Casimir bounds for a Heisenberg magnet on a graph of six sites and seven bonds

Site i has spin sᵢ and spin vector Sᵢ (ħ = 1). Enclose the lowest eigenvalue E₀ of
  (a) H = 2S₁·S₂ + 2S₂·S₃ + 3S₂·S₄ + 2S₃·S₄ + 3S₃·S₅ + 2S₄·S₅ + 2S₄·S₆, with all spins 1
  (b) H = 2S₁·S₂ + 2S₂·S₃ + S₂·S₄ + S₃·S₄ + 2S₃·S₅ + 2S₄·S₅ + 2S₄·S₆, with spin 1/2 on sites 1, 3, 4, 5 and 6; 5/2 on site 2
  (c) H = 2S₁·S₂ + S₂·S₃ + 2S₂·S₄ + S₃·S₄ + 3S₃·S₅ + 2S₄·S₅ + 3S₄·S₆, with spin 2 on site 1; 1 on sites 2 and 5; 3/2 on sites 3, 4 and 6

Bounds are rounded outwards (lower ones down, upper ones up). Percentages come from the rounded numbers as printed.

(a) Giving each term its own lowest eigenvalue, E₀ ≥ −32. Larger blocks can do better, and the addition of angular momenta solves some of them.

If the spins of two groups of sites add up to p ≥ q, the scalar product of their spin vectors is at least −q(p + 1). Allowing stars (a site with some of its neighbours), write H as the sum of the left sides in
  3S₃·S₅ ≥ −3·1·2 = −6
  S₂·(S₁ + S₃) ≥ −1·3 = −3
  S₂·(S₁ + S₃ + S₄) ≥ −1·4 = −4
  2S₄·(S₂ + S₃ + S₅ + S₆) ≥ −2·1·5 = −10
The shared terms add up: 1 + 1 = 2 for S₁·S₂, S₂·S₃; 1 + 2 = 3 for S₂·S₄. So E₀ ≥ −23.

Over all pairs of a group with total spin S, Σ Sᵢ·Sⱼ = [S(S+1) − Σ sᵢ(sᵢ+1)]/2. Allowing fully connected groups, write H as the sum of the left sides in
  S₃·S₅ ≥ −1·2 = −2
  S₄·S₆ ≥ −2
  2S₂·(S₁ + S₃ + S₄) ≥ −2·1·4 = −8
  S₄·(S₂ + S₆) ≥ −3
  2[S₃·S₄ + S₃·S₅ + S₄·S₅] ≥ 2(0 − 3·2)/2 = −6
Here 1 + 2 = 3 for S₃·S₅; 1 + 1 = 2 for S₄·S₆; 2 + 1 = 3 for S₂·S₄. So E₀ ≥ −21. Allowing bipartite blocks (two groups with every bond between them) gains nothing.

For an upper bound, take the state with
  S₂ + S₆ (spin 2) and S₁ + S₄ (spin 2) coupled to spin 0, with scalar product −6
  the singlet S₃·S₅ = −2
In a group of sites at its largest spin p, Sᵢ acts as sᵢ/p times the group's spin, and an inner bond gives sᵢsⱼ. A bond between separate factors of the state gives ⟨Sᵢᶻ⟩⟨Sⱼᶻ⟩. This gives ⟨H⟩ = 2·(−3/2) + 3·(−3/2) + 3·(−2) + 2·(−3/2) = −33/2 = −16.5.

Hence −21 ≤ E₀ ≤ −16.5, a gap of 27% of the trial energy's depth below the spectrum's mean (at 0). Numerically (uncertified) E₀ ≈ −17.6440, so the lower bound has 75% of the slack.

(b) Term by term, E₀ ≥ −14.

Allowing stars, write H as the sum of the left sides in
  2S₁·S₂ ≥ −2·(1/2)·(7/2) = −7/2
  2S₃·(S₂ + S₅) ≥ −2·(1/2)·4 = −4
  S₄·(S₅ + S₆) ≥ −(1/2)·2 = −1
  S₄·(S₂ + S₃ + S₅ + S₆) ≥ −(1/2)·5 = −5/2
Here 1 + 1 = 2 for S₄·S₅, S₄·S₆. So E₀ ≥ −11. Allowing fully connected groups gains nothing. Allowing bipartite blocks gains nothing.

For an upper bound, take the state with
  S₁ + S₃ + S₄ (spin 3/2) and S₂ + S₅ (spin 3) coupled to spin 3/2 up, with scalar product −6 and ⟨S₁ᶻ⟩ = ⟨S₃ᶻ⟩ = ⟨S₄ᶻ⟩ = −3/10, ⟨S₂ᶻ⟩ = 2, ⟨S₅ᶻ⟩ = 2/5
  S₆ᶻ = 1/2
The moments follow from a rule: if spins p and q are coupled to total spin S with Sᶻ = S, the first has the mean z component [S(S+1) + p(p+1) − q(q+1)]/(2S + 2). This gives ⟨H⟩ = 2·(−5/3) + 2·(−5/3) − 5/3 + 1/4 + 2·(−1/3) + 2·(−1/3) + 2·(−3/10)·(1/2) = −583/60 ≤ −9.7166.

Hence −11 ≤ E₀ ≤ −9.7166, a gap of 13% of the trial energy's depth below the spectrum's mean (at 0). Numerically E₀ ≈ −10.1901, so the lower bound has 63% of the slack.

(c) Term by term, E₀ ≥ −41.

Allowing stars, write H as the sum of the left sides in
  S₁·S₂ ≥ −1·3 = −3
  3S₃·S₅ ≥ −3·1·(5/2) = −15/2
  S₄·S₆ ≥ −(3/2)·(5/2) = −15/4
  S₂·(S₁ + S₃ + S₄) ≥ −1·6 = −6
  S₄·(S₅ + S₆) ≥ −(3/2)·(7/2) = −21/4
  S₄·(S₂ + S₃ + S₅ + S₆) ≥ −(3/2)·6 = −9
Here 1 + 1 = 2 for S₁·S₂, S₂·S₄, S₄·S₅; 1 + 1 + 1 = 3 for S₄·S₆. So E₀ ≥ −69/2 = −34.5.

Allowing fully connected groups, write H as the sum of the left sides in
  S₁·S₂ ≥ −3
  2S₃·S₅ ≥ −2·1·(5/2) = −5
  2S₄·S₆ ≥ −2·(3/2)·(5/2) = −15/2
  S₂·(S₁ + S₃ + S₄) ≥ −6
  S₄·(S₂ + S₅ + S₆) ≥ −(3/2)·(9/2) = −27/4
  S₃·S₄ + S₃·S₅ + S₄·S₅ ≥ (0 − 2·(15/4) − 2)/2 = −19/4
Here 1 + 1 = 2 for S₁·S₂, S₂·S₄, S₄·S₅; 2 + 1 = 3 for S₃·S₅, S₄·S₆. So E₀ ≥ −33. Allowing bipartite blocks gains nothing.

For an upper bound, take the state with
  S₂ + S₆ (spin 5/2) and S₁ + S₄ (spin 7/2) coupled to spin 1 up, with scalar product −45/4 and ⟨S₁ᶻ⟩ = 9/7, ⟨S₂ᶻ⟩ = −1/2, ⟨S₄ᶻ⟩ = 27/28, ⟨S₆ᶻ⟩ = −3/4
  S₅ and S₃ coupled to spin 1/2 up, with scalar product −5/2 and ⟨S₃ᶻ⟩ = 5/6, ⟨S₅ᶻ⟩ = −1/3
This gives ⟨H⟩ = 2·(−18/7) + (−1/2)·(5/6) + 2·(−27/14) + (5/6)·(27/28) + 3·(−5/2) + 2·(27/28)·(−1/3) + 3·(−81/28) = −4273/168 ≤ −25.4345.

Hence −33 ≤ E₀ ≤ −25.4345, a gap of 30% of the trial energy's depth below the spectrum's mean (at 0). Numerically E₀ ≈ −27.7330, so the lower bound has 70% of the slack.